Eight protons in the 0h11/2 shell with a Gaussian force: bounds on the lowest I = 5 level

Eight protons occupy one j = 11/2 orbit, a finite basis of 12 states, as in the simplest model of ¹⁵⁴Hf on a ¹⁴⁶Gd core. In MeV,
H = −2 n₀ − 0.42 n₂ − 0.22 n₄ − 0.14 n₆ − 0.08 n₈ − 0.04 n₁₀,
where n_J counts the pairs of angular momentum J = 0, 2, …, 10. The pair energies come, scaled and rounded, from an attraction ∝ exp(−r²/μ²) in even partial waves, and a repulsion half as strong in odd ones, with μ = 0.5 in units of the oscillator length. Bound E, the lowest of the two levels with total spin I = 5.

After allowing for any numerical error, bounds are rounded outwards (lower ones down, upper ones up), and the certificate's collected terms down. Gaps and percentages come from the printed numbers.

⟨H⟩ depends only on the mean n_J ≥ 0, so minimizing it under any conditions that every state obeys bounds E from below. There are 8·7/2 = 28 pairs, so E ≥ 28·(−2) = −56. Written as a sum over pairs, I² fixes X = 6 n₂ + 20 n₄ + 42 n₆ + 72 n₈ + 110 n₁₀ at I(I + 1) + 8·6·j(j + 1) = 30 + 1716 = 1746. These sum rules give −24.89, at n₀ = 667/55 and n₁₀ = 873/55.

The square of the rank-k multipole operator (k = 2, …, 11) can't be negative. Recoupled into pairs, it is G_k = 8 + 2 Σ R_k(J) n_J ≥ 0, with R_k(J) = −12{11/2 11/2 J; 11/2 11/2 k} (a 6j symbol). The four holes form pairs too. In a channel of w = 2J + 1 states, reordering the operators counts h_J = n_J + w(1 − 2·8/12) ≥ 0 of them, so n₀ ≥ 1/3, n₂ ≥ 5/3, n₄ ≥ 3, n₆ ≥ 13/3, n₈ ≥ 17/3 and n₁₀ ≥ 7. With v particles unpaired (the seniority), the quasi-spin Casimir gives n₀ = (8 − v)(6 − v)/24. Only v = 4 occurs here, so n₀ = 1/3.

Of these 17 inequalities the minimum violates ten. Each step imposes the violated one that raises the bound most. Only the closest runners-up are named, and bounds come from the unrounded minima.
1. Imposing n₀ ≤ 1/3 gives E ≥ −6.52, at n₀ = 1/3, n₂ = 973/78 and n₁₀ = 395/26. In its place, G₁₁ (which was −16) would give −9.85, G₃ (which was −30) would give −11.47 and G₅ (which was −27) would give −13.21.
2. G₁₁ = 8 − (58786 n₀ + 35530 n₂ + 10659 n₄ + 1463 n₆ + 77 n₈ + n₁₀)/29393 is −7.75 there. Imposing G₁₁ ≥ 0 gives E ≥ −4.97, at n₀ = 1/3, n₂ ≈ 5.64, n₆ ≈ 10.46 and n₁₀ ≈ 11.57. In its place, G₃ (which was −19) would give −5.04, n₆ ≥ 13/3 would give −5.88 and n₈ ≥ 17/3 would give −5.96.
3. G₅ = 8 − (14586 n₀ − 102 n₂ − 5695 n₄ + 4953 n₆ − 2445 n₈ + 4851 n₁₀)/7293 is −7.39 there. Imposing G₅ ≥ 0 gives E ≥ −4.90, at n₀ = 1/3, n₂ ≈ 4.12, n₄ ≈ 5.77, n₆ ≈ 5.14 and n₁₀ ≈ 12.64. In its place, n₈ ≥ 17/3 would give −4.90.
4. G₃ = 8 − (6006 n₀ + 3198 n₂ − 1058 n₄ − 2730 n₆ + 294 n₈ + 2574 n₁₀)/3003 is −1.2 there. Imposing G₃ ≥ 0 gives E ≥ −4.79, at n₀ = 1/3, n₂ ≈ 3.62, n₄ ≈ 6.01, n₆ ≈ 5.59 and n₁₀ ≈ 12.45. In its place, n₈ ≥ 17/3 would give −4.89.
5. Imposing n₈ ≥ 17/3 gives E ≥ −4.79, at n₀ = 1/3, n₂ ≈ 4.935, n₄ ≈ 1.479, n₆ ≈ 6.407, n₈ = 17/3 and n₁₀ ≈ 9.179. In its place, G₄ (which was −7.5) would give −4.79.
6. Imposing n₄ ≥ 3 gives E ≥ −4.73, at n₀ = 1/3, n₂ = 365/84, n₄ = 3, n₆ ≈ 5.30, n₈ = 17/3 and n₁₀ ≈ 9.36. In its place, G₈ (which was −1.7) would give −4.74.
Now all 17 hold, and G₁₁ and G₅ are no longer tight. For a certificate, subtract the conditions with rounded multipliers, collect terms, and give all 28 pairs the lowest coefficient:
H ≥ H − 1.49 (1/3 − n₀) − 0.0781 G₃ − 0.0337 h₈ − 0.0404 h₄ − 0.0035 (X − 1746)
≥ 5.3017 − 0.3538 n₀ − 0.3579 n₂ − 0.3580 n₄ − 0.3580 n₆ − 0.3581 n₈ − 0.3581 n₁₀
≥ 5.3017 − 28·0.3581 ≥ −4.73.
Leaving out one group at a time, the linear program falls to −7.01 without seniority, to −4.87 without the odd-rank G_k and to −4.79 without the hole pairs, and can spare the even-rank G_k.

Trial states in this sector bound E from above. The best I = 5 vector in 23 determinants (30 ms), with n_J ≈ 0.33, 2.64, 4.24, 5.32, 7.34, 8.12, gives E ≤ −4.36. (A state of greatest G₂ does as well, to two decimals.) The best vector's excess of 0.37 MeV over −4.73 comes from the certificate's terms (multiplier times value in the unrounded state), led by 0.0781·3.17 for G₃ (67%), 0.0337·1.67 for h₈ (15%) and 0.0404·1.24 for h₄ (14%). The other 4% is rounding and smaller terms.

For O of the form a†a†a† (T1) or a†a†a (T2), the three-body terms of O†O + OO† ≥ 0 cancel, which leaves 28 matrix conditions on the n_J, of size ≤ 6. Step 6 violates ten, above all T2 at rank 5/2. That one implies −80 n₀ − 91 n₂ + 194 n₄ + 16 n₆ + 27 n₈ − 60 n₁₀ ≥ 0, where step 6 has −164, and this cut alone gives −4.69. With all 28, a minimum (uncertified) has n_J ≈ 0.33, 3.74, 3.67, 5.22, 5.87, 9.17.
conditions | E ≥ | gap | time
sum rules | −24.89 | 1047% | <1 ms
linear program | −4.73 | 19% | 2 ms
+ T1 | −4.73 | 19% | 20 ms
+ T2 | −4.62 | 13% | 60 ms
Gaps to the upper bound are shares of the 1.96 MeV spread of the pair energies. So −4.62 ≤ E ≤ −4.36 MeV, with the lower bound from the T2 row, whose own certificate isn't printed.

Nearby spins have these numbers of levels, two lower bounds and upper bound.
I | levels | linear program | + T1, T2 | E ≤
0 | 2 | −7.25 | −7.25 | −7.24
2 | 3 | −5.80 | −5.71 | −5.66
3 | 1 | −4.79 | −4.67 | −4.33
4 | 4 | −5.75 | −5.66 | −5.45
5 | 2 | −4.73 | −4.62 | −4.36
6 | 4 | −5.67 | −5.59 | −5.38
7 | 2 | −4.63 | −4.53 | −4.31
8 | 4 | −5.57 | −5.48 | −5.32
The ground state lies at or below −7.24. Run on all 15 possible spins, listed or not, the linear program proves that it has I = 0, the least bound among the rest being −5.80 at I = 2.